A Delsarte–Yudin test of the axes through the matrices of PGL(2, 5) as a ground state of −r on ℝP²⁴

N = 120 undirected axes in ℝ²⁵ act as classical particles. Two at an angle θ have the distance r = sin θ. The energy E sums −r over all 7140 pairs, and E₀ is its minimum. The candidate is the axes through the Möbius maps of the projective line over GF(5), as orthogonal 5×5 matrices on the vectors of zero sum, scaled to unit Frobenius norm.

Bounds are rounded outwards (lower ones down, upper ones up). Unlike other decimals, differences from a bound (also as percentages) use its printed value.

If g⁻¹g′ fixes j points, the inner product of g and g′ is (j − 1)/5. Besides the identity, the group has 50 elements with j = 0, 24 elements with j = 1, 45 elements with j = 2. For axes these inner products are squared.

With t = cos²θ, a pair has f(t) = −(1 − t)^(1/2). The zonal polynomials of ℝP²⁴ are P₁ = (25t − 1)/24, P₂ = (261t² − 54t + 1)/208, P₃ = (9889t³ − 4495t² + 435t − 5)/5824, … Decimals are calculated from unrounded values, and then rounded.
t | partners n | f | P₁ | P₂ | P₃
0 | 24 | −1 | −1/24 | 1/208 | −5/5824
1/25 | 95 | −0.9797959 | 0 | −29/8125 | 1426/1421875
So E/N = ½ Σ n f = −58.540305. The candidate's structure factors S_k = 1 + Σ n P_k are S₁ = 0, S₂ = 2523/3250, S₃ = 1.0747, so it's a 1-design. Any configuration's S_k are sums of squares, and for h = Σ c_k P_k,
2E/N = 120c₀ − h(1) + Σ n (f − h) + Σ_(k≥1) c_k S_k.
A bound needs h ≤ f and c₁, c₂, … ≥ 0.

Interpolating f at its own 0, 1/25, 1/25 gives Newton coefficients −1, 0.50510257, 0.13019477, and h = −0.97942557 + 0.50575837 P₁ + 0.10375675 P₂. It proves E₀/N ≥ −58.58058, and misses the candidate by (c₂S₂)/2 ≈ 0.0403.

With S₁ = 0 the 119 partners have the mean t = 19/595, so Jensen's inequality suggests a tangent nearby. At t = 1/30, f = −0.98319208 and f′ = 0.50854763, so the tangent is h = −0.97980176 + 0.48820572 P₁. The slack f − h = (t − 1/30)² f⁽²⁾(ξ)/2 is nonnegative, like every derivative of f. Hence E₀/N ≥ (120c₀ − h(1))/2 ≈ (120 × (−0.97980176) − (−0.49159604))/2, and
−58.54231 ≤ E₀/N ≤ −58.54030.

These bounds differ by 0.00201, which is 0.75% of the 0.267 saved over random positions. Of the slack, 86.1% comes from t = 0 and 13.9% from t = 1/25. The candidate is not a ground state: numerical descent reaches a verified E/N ≤ −58.54052, which is below the candidate's E/N by 0.000215, or 11% of the gap. So −58.54231 ≤ E₀/N ≤ −58.54052.